One electron on the bare nuclei of CHFO₂ (SMILES O=C(O)F)

The 5 nuclei of CHFO₂ are fixed by this idealized Z-matrix, in bohr and degrees:
O1
C2 O1 2.3
O3 C2 2.55 O1 122
F4 C2 2.5 O1 119 O3 180
H5 O3 1.85 C2 103 O1 0
One nonrelativistic electron in ℝ³ has H = −½Δ − Σ Zᵢ/rᵢ in atomic units. We enclose the deepest levels of this ion, CHFO₂³¹⁺.

Bounds are rounded outwards (lower ones down, upper ones up). Percentages come from the printed numbers.

Near a nucleus Z, the other 4 attract by Φ + U₁ + U₂ + …, where the multipole Uₗ has the angular mean square (Mₗrˡ)²/(2l+1), so M₁ is the field. Its 1s level should be near e = −Z²/2 − Φ. Distances are shown rounded, but all sums use them unrounded.
O1: Φ = 6/2.3 + 8/4.24 + 9/4.14 + 1/4.19 ≈ 6.908, so e ≈ −38.908. The fields, 1.1 from C2, 0.53 from F4, 0.44 from O3 and 0.057 from H5, combine to M₁ = 1.99; M₂ = 0.634 and M₃ = 0.230.
C2: Φ = 8/2.3 + 8/2.55 + 9/2.5 + 1/3.47 ≈ 10.504, so e ≈ −28.504. The fields, 1.5 from O1, 1.4 from F4, 1.2 from O3 and 0.083 from H5, combine to M₁ = 0.209; M₂ = 0.877 and M₃ = 0.559.
O3: Φ = 8/4.24 + 6/2.55 + 9/4.35 + 1/1.85 ≈ 6.847, so e ≈ −38.847. The fields, 0.92 from C2, 0.48 from F4, 0.44 from O1 and 0.29 from H5, combine to M₁ = 1.68; M₂ = 0.472 and M₃ = 0.201.
F4: Φ = 8/4.14 + 6/2.5 + 8/4.35 + 1/5.78 ≈ 6.345, so e ≈ −46.845. The fields, 0.96 from C2, 0.47 from O1, 0.42 from O3 and 0.030 from H5, combine to M₁ = 1.76; M₂ = 0.522 and M₃ = 0.172.

Cutting space into disjoint balls and their exterior, with Neumann conditions, lowers every level. For a nucleus alone in a ball of radius d, the slopes of hydrogen's regular s and p solutions at Zd give floors, in units of Z²: F (d = 1.1) has its first two levels above −0.501×81 and −0.142×81; O (d = 1) has its first two levels above −0.501×64 and −0.159×64; C (d = 0.8) has its first two levels above −0.509×36 and −0.193×36; H (d = 0.5) has no level under −3.056. In C2's ball the others attract by at most Σ Z/(distance − 0.8) ≈ 8/1.5 + 8/1.75 + 9/1.7 + 1/2.67, which rounds up to 15.6. The exterior's potential is harmonic, so it is lowest on some ball's surface. For each ball, here are that attraction, the floors under its first two levels, and the floor under the potential on its surface.
ball | others | first | second | surface
O1 | 10.3 | −42.4 | −20.5 | −18.3
C2 | 15.6 | −34.0 | −22.6 | −23.1
O3 | 10.2 | −42.3 | −20.4 | −18.2
F4 | 9.6 | −50.2 | −21.2 | −17.8
H5 | 11.9 | −15.0 | – | −13.9
So at most 4 levels lie under ρ = −23.1, set by C2's surface, and the ground energy is at least −50.2, against −512 for the united atom.

With that count, Temple's lower bound lies about σ²/(−23.1 − e) under the energy of a trial function with variance σ². A plain 1s has σ² ≈ M₁²/Z² + 9M₂²/2Z⁴ + 45M₃²/Z⁶. The factor 1 + Σ Uₗ(1/(lZ²) + r/((l+1)Z)), over l ≤ L, cancels those multipoles and gains about 9M₁²/4Z⁴ + 15M₂²/2Z⁶ + 525M₃²/8Z⁸.
O1: σ² ≈ 1.99²/64 + 0.634²/910 + 0.230²/5825 ≈ 0.062, and with every remainder bounded it is at most 0.063, costing 0.063/15.8 = 0.0040. Polarizing gains 0.0022 + 1.2×10⁻⁵ + 2.1×10⁻⁷, and leaves σ² ≤ 0.00066, 5.4×10⁻⁵, 4.0×10⁻⁵ for L = 1, 2, 3.
C2: σ² ≈ 0.209²/36 + 0.877²/288 + 0.559²/1037 ≈ 0.0042, and with every remainder bounded it is at most 0.0045, costing 0.0045/5.40 = 0.00083. Polarizing gains 7.6×10⁻⁵ + 0.00012 + 1.2×10⁻⁵, and leaves σ² ≤ 0.0032, 0.00041, 4.0×10⁻⁵ for L = 1, 2, 3.
O3: σ² ≈ 1.68²/64 + 0.472²/910 + 0.201²/5825 ≈ 0.044, and with every remainder bounded it is at most 0.045, costing 0.045/15.7 = 0.0029. Polarizing gains 0.0016 + 6.4×10⁻⁶ + 1.6×10⁻⁷, and leaves σ² ≤ 0.00035, 3.0×10⁻⁵, 2.0×10⁻⁵ for L = 1, 2, 3.
F4: σ² ≈ 1.76²/81 + 0.522²/1458 + 0.172²/11810 ≈ 0.038, and with every remainder bounded it is at most 0.039, costing 0.039/23.7 = 0.0016. Polarizing gains 0.0011 + 3.8×10⁻⁶ + 4.5×10⁻⁸, and leaves σ² ≤ 0.00025, 1.3×10⁻⁵, 8.8×10⁻⁶ for L = 1, 2, 3.

Lehmann's method treats the 4 functions together: if (H−λ)(H−ρ) is negative on the span of m of them, m levels lie between λ and ρ. Terms between sites are bounded by Cauchy–Schwarz. This and Ritz's upper bounds take 0.3 s of interval arithmetic. The table has each level's enclosure without polarization, its widths before rounding as L grows, and the best enclosure.
level | near | L=0 | widths at L=1, 2, 3 | best | width/Φ
1 | F4 | [−46.8470, −46.8453] | 1×10⁻⁵, 5×10⁻⁷, 3×10⁻⁷ | [−46.8464455, −46.8464451] | 6×10⁻⁶%
2 | O1 | [−38.9122, −38.9081] | 4×10⁻⁵, 3×10⁻⁶, 2×10⁻⁶ | [−38.910335, −38.910332] | 4×10⁻⁵%
3 | O3 | [−38.8499, −38.8470] | 2×10⁻⁵, 2×10⁻⁶, 1×10⁻⁶ | [−38.848568, −38.848566] | 3×10⁻⁵%
4 | C2 | [−28.50444, −28.50362] | 0.0006, 8×10⁻⁵, 9×10⁻⁶ | [−28.503843, −28.503833] | 0.0001%

The O levels spread over at least 0.0617, from O1 up to O3. To more digits O1's e is in [−38.9081272, −38.9081271], so level 2 lies between 0.00220 and 0.00221 below it. The balls' −50.2 was 7.2% too low.